Hydrogen in a spherical cavity with a Robin wall: Temple and Lehmann bounds

In atomic units, H = −½∇² − 1/r acts in the 3D continuum region r < 4, with ∂ψ/∂r = 0.25ψ at r = 4. Enclose E, the second level with ℓ = 0. Levels are counted within that sector.

Bounds, including intermediate ones, are rounded outwards (lower ones down, upper ones up). Gaps and percentages come from the printed numbers.

If E < ρ ≤ E₃, the third level, then (H − E)(H − ρ) ≥ 0. That gives Temple's E ≥ ⟨H⟩ − variance/(ρ − ⟨H⟩) whenever ⟨H⟩ < ρ. A polynomial with two nodes whose local energy Hψ/ψ is proved to exceed 0.92 shows that E₃ does too. Rounding down, take ρ = 0.9.

Put r = 4x and write the radial function as f(x). On 0 < x < 1,
  Hf = [−x f″ − 2f′ − 8f]/(32x).
The measure is x² dx, and f needs f′(1) = f(1). The first three basis functions are
  f₁ = 1 + x²,  Hf₁ = −(1/4)/x − 3/16 − (1/4)x
  f₂ = x,  Hf₂ = −(1/16)/x − 1/4
  f₃ = 2x² − x³,  Hf₃ = −3/8 − (1/8)x + (1/4)x²
i, j | ⟨fᵢ, fⱼ⟩ | ⟨fᵢ, Hfⱼ⟩ | ⟨Hfᵢ, Hfⱼ⟩
1, 1 | 92/105 | −47/120 | 763/3840
1, 2 | 5/12 | −173/960 | 137/1536
2, 2 | 1/5 | −1/12 | 31/768
1, 3 | 331/840 | −559/3360 | 207/2560
2, 3 | 4/21 | −37/480 | 71/1920
3, 3 | 23/126 | −239/3360 | 463/13440

The 2×2 secular equation 10496ε² + 7584ε + 1057 = 0 has roots −0.53396 and −0.18859 (rounded up), so E ≤ −0.18859. Lehmann's vector, which maximizes the Temple bound, is near
  f = 7f₁ − 16f₂ = 7 − 16x + 7x²,
  Hf = −(3/4)/x + 43/16 − (7/4)x,
with ⟨H⟩ = −19/96 ≈ −0.19792 and variance 0.073785. Subtracting 0.073785/1.0979 ≈ 0.06721 gives E ≥ −0.2652.
The 3×3 secular equation 137216ε³ − 21504ε² − 84224ε − 16737 = 0 has roots −0.55388, −0.23330 and 0.94391 (rounded up), so E ≤ −0.23330. Lehmann's vector is near
  f = 8f₁ − 29f₂ + 12f₃ = 8 − 29x + 32x² − 12x³,
  Hf = −(3/16)/x + 5/4 − (7/2)x + 3x²,
with ⟨H⟩ = −29/132 ≈ −0.2197 and variance 0.03471. Subtracting 0.03471/1.120 ≈ 0.0310 gives E ≥ −0.2507.

More polynomials close the gap, which is given relative to Δ = E₃ − E ≈ 1.16:
functions | Ritz upper | Temple with Ritz's vector | Lehmann lower | gap/Δ | seconds
2 | −0.188 | −0.278 | −0.266 | 0.067 | 0.003
3 | −0.233 | −0.254 | −0.250 | 0.015 | 0.002
4 | −0.23690 | −0.23856 | −0.23727 | 3.2e-4 | 0.004
5 | −0.237047 | −0.237113 | −0.237083 | 3.1e-5 | 0.005
7 | −0.237050809 | −0.237050835 | −0.237050822 | 1.1e-8 | 0.008

At ρ = 0.9, raising the lower bound from −0.250 to −0.237050822 closes 76% of the 3-function gap.

Local-energy bounds on the same level as the outer wall moves:
outer wall's r | lower | upper
2.8 | 0.0735 | 0.0736
3.6 | −0.1825 | −0.1824
4 | −0.2371 | −0.2370
5.2 | −0.2785 | −0.2784
The level crosses zero between r = 2.8 and 3.6.